Spin conditions in density-matrix bounds: the nitromethyl radical (CH₂NO₂) with C–N at 1.7 Å, (7e, 6o)

The model geometry is planar C2v, with these bond lengths in Å: C–N 1.42; each N–O 1.22; each C–H 1.08. Angles: O1–N–C 117°, H1–C–N 117°. From there C–N is set to 1.7 Å, the pieces moving rigidly. H is the Coulomb Hamiltonian of 7 electrons in the 6 natural orbitals of a ²B₁ CASSCF/cc-pVDZ solution, with 12 inner orbitals (7 a₁, 5 b₂) kept full. This finite model is defined by its integrals in double precision, and its lower bounds say nothing about the continuum.

Orbitals (C2v labels; main atomic weights):
1 (b₁): π(N–O); N 2p 57%, O 2p 42%
2 (a₁): σ(C–N); N 2p 40%, C 2p 33%
3 (a₂): nonbonding π; O 2p 99%
4 (b₁): C 2pπ
5 (b₁): π*(N–O); O 2p 53%, N 2p 43%
6 (a₁): σ*(C–N); C 2p 41%, N 2p 23%, C 2s 15%

The determinant Φ with occupations |222100⟩ and unpaired spins up lies at −243.0035 hartree. E is H's lowest doublet eigenvalue, in millihartree (mEh) from there, and −E will be called the correlation energy. How much does each way of imposing the spin tighten the lower bound, and can the bounds order the doublet and the quartet of this H?

Energy bounds are rounded outwards (lower ones down, upper ones up). The gaps and percentages that follow come from the printed numbers.

⟨H⟩ is linear in the one- and two-electron density matrices (the moments), so its minimum under conditions that every state obeys is a lower bound, here certified in interval arithmetic. The minimizing moments are called the optimum. With annihilators a, occupations n = a†a and their total N, ⟨B†B⟩ ≥ 0 for any linear combination B of monomials aa (D), a†a† (Q) or a†a (G). For aaa (T1) or a†aa (T2), the three-electron terms cancel in ⟨B†B + BB†⟩ ≥ 0. T2′ is ⟨B†B + CC†⟩ ≥ 0, where C is of type a†aa and B adds single annihilators to it.

Full CI (59 ²B₁ functions) gives a state Ψ with the leading weights |222100⟩ 0.913, |220120⟩ 0.047, |202102⟩ 0.017, |022120⟩ 0.0065, |220210⟩ 0.0054, |112111⟩ 0.0037 and occupations 1.982, 1.955, 1.891, 1.005, 0.123, 0.045. Ψ proves E ≤ −88.818 and is numerically exact, so a lower bound's gap to that is its own slack. The lowest quartet (⁴A₂, led by |221110⟩ 0.967, |201112⟩ 0.018) is at most 78.069 and the lowest sextet (⁶A₂, led by |211111⟩ 0.9997, |111121⟩ 0.0003) is at most 517.5.

With only ⟨X(N − 7)⟩ = 0, for X = 1 or a†a, every spin is admitted. ⟨X(S_z − 1/2)⟩ = 0 admits every S ≥ 1/2. ⟨S²⟩ = 3/4 can also be put on spin-averaged moments. One can also fix ⟨S²⟩ together with any S_z of the doublet. In the top component, S_z = 1/2, which is Ψ's and has 4 ↑ and 3 ↓ electrons, ⟨S₋S₊⟩ = 3/4 − 1/2×3/2 = 0, so ⟨XS₊⟩ = 0 as well.

Lower bounds on E, with gaps over the correlation energy:
imposed | moments | DQG | DQG+T1 | DQG+T1+T2′ | seconds | ⟨S²⟩ at DQG
no spin | 135 | −98.59 (11%) | −92.30 (3.9%) | −89.146 (0.37%) | 0.1/0.2/0.7 | 0.65
S², averaged | 135 | −98.25 (11%) | −92.02 (3.6%) | −89.146 (0.37%) | 0.1/0.2/0.7 | 0.75
S_z = 1/2 alone | 314 | −92.90 (4.6%) | −90.150 (1.5%) | −88.907 (0.10%) | 0.3/0.5/2.2 | 0.75
S², S_z = 1/2, S₊ | 314 | −92.74 (4.4%) | −90.099 (1.4%) | −88.903 (0.096%) | 0.3/0.5/2.3 | 0.75

The top component closes 58% of the averaged DQG gap. In a true doublet, the projection theorem gives that component's n↑, n↓ = n/2 ± 2/3 ⟨s·S⟩ for an orbital with occupation n and spin s. At the DQG optima (uncertified):
orbital | n↑, n↓ in Ψ | top component | averaged n | averaged ⟨s·S⟩ | implied n↑, n↓
1 | 0.991, 0.990 | 0.990, 0.988 | 1.975 | 0.004 | 0.990, 0.985
2 | 0.978, 0.976 | 0.976, 0.974 | 1.946 | −0.003 | 0.971, 0.975
3 | 0.946, 0.946 | 0.945, 0.942 | 1.881 | 0.017 | 0.952, 0.929
4 | 0.996, 0.008 | 0.993, 0.014 | 1.017 | 0.741 | 1.003, 0.015
5 | 0.065, 0.058 | 0.068, 0.058 | 0.125 | −0.007 | 0.058, 0.067
6 | 0.024, 0.021 | 0.028, 0.023 | 0.056 | −0.001 | 0.027, 0.029
No doublet has n₄↑ = 1.003.

With S_z = 1/2 alone, the DQG optimum breaks ⟨XS₊⟩ = 0 for X = a†₄↓a₄↑.
term of XS₊ | Ψ | that optimum
a†₁↑a†₄↓a₄↑a₁↓ | 0.000 | 0.000
a†₂↑a†₄↓a₄↑a₂↓ | −0.001 | −0.002
a†₃↑a†₄↓a₄↑a₃↓ | 0.000 | 0.000
n₄↓ − n₄↑n₄↓ | 0.003 | 0.008
a†₄↓a†₅↑a₅↓a₄↑ | 0.000 | −0.001
a†₄↓a†₆↑a₆↓a₄↑ | −0.001 | 0.000
sum | 0.001 (0 before rounding) | 0.005

Even in the top component, the DQG optimum violates T1, for example on orbitals 3 [nonbonding π] and 4 [C 2pπ]. For B = a₄↓a₄↑a₃↓ (braces are anticommutators), {B†, B} = n₃↓n₄↑n₄↓ + (1−n₃↓)(1−n₄↑)(1−n₄↓) = 1 − n₃↓ − n₄↑ − n₄↓ + n₃↓n₄↑ + n₃↓n₄↓ + n₄↑n₄↓ has the rounded mean 0.000 in Ψ, but −0.003 in that optimum. Alone, this inequality gives E ≥ −92.59, closing 3.8% of the gap.

There too, the DQG optimum violates T2, for example on orbitals 3 [nonbonding π], 4 [C 2pπ] and 5 [π*(N–O)]. Take B₁ = a†₃↑a₅↓a₄↓ and B₂ = a†₅↑a₄↓a₃↓.
rounded mean of | Ψ | DQG
{B₁†, B₁} = (1−n₃↑)n₄↓n₅↓ + n₃↑(1−n₄↓)(1−n₅↓) = n₃↑ − n₃↑n₄↓ − n₃↑n₅↓ + n₄↓n₅↓ | 0.934 | 0.937
{B₂†, B₂} = n₃↓n₄↓(1−n₅↑) + (1−n₃↓)(1−n₄↓)n₅↑ | 0.051 | 0.044
{B₁†, B₂} = [n₄↓ + (1−n₄↓)]a†₅↑a†₅↓a₃↓a₃↑ = a†₅↑a†₅↓a₃↓a₃↑ | −0.213 | −0.214
In the last column the cross term's size exceeds the Cauchy–Schwarz limit √(0.937×0.044) = 0.203. For B = B₁ + 4B₂, ⟨B†B + BB†⟩ = 0.937 + 16×0.044 − 8×0.214 = −0.071, against 0.046 in Ψ. Alone, this 2×2 block gives E ≥ −92.65, closing 2.3% of the gap.

With averaged moments, the DQG optimum violates T1, for example on orbitals 3 [nonbonding π], 4 [C 2pπ] and 5 [π*(N–O)]. For B = a₅↑a₄↑a₃↓, {B†, B} = n₃↓n₄↑n₅↑ + (1−n₃↓)(1−n₄↑)(1−n₅↑) = 1 − n₃↓ − n₄↑ − n₅↑ + n₃↓n₄↑ + n₃↓n₅↑ + n₄↑n₅↑ has the mean 0.004 in the averaged Ψ, but −0.005 in that optimum.

The quartet is bounded with averaged moments and ⟨S²⟩ = 15/4. With the top component's bounds and the two trial energies, that encloses its height above the doublet.
conditions | quartet ≥ | at least | at most
DQG | 63.19 | 63.19 − (−88.818) = 152.008 | 78.069 − (−92.74) = 170.809
DQG+T1 | 76.560 | 76.560 − (−88.818) = 165.378 | 78.069 − (−90.099) = 168.168
DQG+T1+T2′ | 77.424 | 77.424 − (−88.818) = 166.242 | 78.069 − (−88.903) = 166.972
DQG proves that the doublet is the lower of the two in these orbitals, and the last rung pins the splitting to a width of 0.730, or 0.44% of the trial energies' difference.